Bottom of the lowest band, from local energies, in an oblique lattice with plane group p2

A particle in the infinite continuum has H = −∇² + V, where

V = −0.2 C₁ + 0.2 C₂
C₁ = cos x
C₂ = cos(x − y)

The coordinates are the phases bᵢ·r of the cell's reciprocal basis, so ∇² = ∂x² + 0.5∂x∂y + 1.5∂y², with energies in units of ħ²b₁²/2m. Reciprocal vectors G = (h, j) have integer entries, and |G|² = h² + 0.5hj + 1.5j². Bound the least energy E₀, which is measured from V's mean.

Bounds are rounded outwards (lower ones down, upper ones up). Percentages come from the printed numbers.

Term by term, V ≥ v = −(0.2×1 + 0.2×1) = −0.4. To improve on E₀ ≥ −0.4, write H = (∇ + ∇S)†·(∇ + ∇S) + ε, with S real and periodic. Here ε = V + ∇²S − |∇S|² is the local energy of exp(−S). The first term is nonnegative and annihilates exp(−S), so min ε ≤ E₀ ≤ max ε (Barta).

Build S from C₁ and C₂. Each symmetrized wave C below has −∇²C = tC, so its coefficient in ∇Cᵢ·∇Cⱼ is that in CᵢCⱼ times (tᵢ + tⱼ − t)/2.

wave | t | size at most
C₁ | 1 | 1
C₂ | 2 | 1
C₃ = cos y | 1.5 | 1
C₄ = cos 2x | 4 | 1
C₅ = cos(2x − y) | 4.5 | 1
C₆ = cos(2x − 2y) | 8 | 1

C₁² = 1/2 + (1/2) C₄, so |∇C₁|² = 1/2 − (1/2) C₄
C₁C₂ = (1/2) C₃ + (1/2) C₅, so ∇C₁·∇C₂ = (3/8) C₃ − (3/8) C₅
C₂² = 1/2 + (1/2) C₆, so |∇C₂|² = 1 − C₆

For S = s₁C₁ + s₂C₂, ε has mean −0.5 s₁² − s₂², and its terms include C₁ times −0.2 − s₁ and C₂ times 0.2 − 2 s₂.

The coefficients −0.2 and 0.1 would make ∇²S cancel V. Taking just that, S = −0.2 C₁ + 0.1 C₂ gives
ε = −0.03 + 0.015 C₃ + 0.02 C₄ − 0.015 C₅ + 0.01 C₆.
The waves add up to at most 0.06000 in size, so E₀ ≥ −0.0900.

Tuned for the true minimum, S = −0.17 C₁ + 0.092 C₂ gives
ε = −0.022914 − 0.03 C₁ + 0.016 C₂ + 0.01173 C₃ + 0.01445 C₄ − 0.01173 C₅ + 0.008464 C₆.
At (π/2, π), ε ≈ −0.0693, and subdivision proves −0.0771 ≤ ε ≤ 0.047 everywhere.

Since min ε is concave in S, it can be maximized numerically, and then proved by subdivision. The listed waves join S in order of their terms' sizes in the last ε above. The shortfall is measured from the upper end of −0.02971196 ≤ E₀ ≤ −0.02971195, which Ritz's method and a Schur complement give in 470 fully symmetric functions (the ground state is positive, so it has that symmetry).

waves in S | rounded coefficients of C₁, C₂ | E₀ ≥ | relative shortfall | time
C₁ and C₂ | −0.17, 0.093 | −0.0771 | 159% | 28 ms
+ C₃, C₄ | −0.19, 0.094 | −0.0454 | 53% | 28 ms
+ C₅, C₆ | −0.20, 0.099 | −0.0338 | 14% | 54 ms
+ 6 more from the previous row's ε | −0.20, 0.099 | −0.03010 | 1.3% | 85 ms
+ 12 more from the previous row's ε | −0.20, 0.099 | −0.029740 | 0.094% | 0.2 s
+ 24 more from the previous row's ε | −0.20, 0.099 | −0.02971214 | 0.00064% | 0.3 s

Add one wave to C₁ and C₂ and optimize again. C₃ with a rounded coefficient of 0.016 gives E₀ ≥ −0.0551 (removing 46% of the shortfall), C₄ with 0.0064 gives −0.0585 (39%), C₅ with −0.0055 gives −0.0554 (46%) and C₆ with 0.0021 gives −0.0628 (30%).

Second-order perturbation theory gives −0.2²×(1/2)/1 − 0.2²×(1/2)/2 ≈ −0.03000, which is provably too low, by about 0.97% of |E₀|.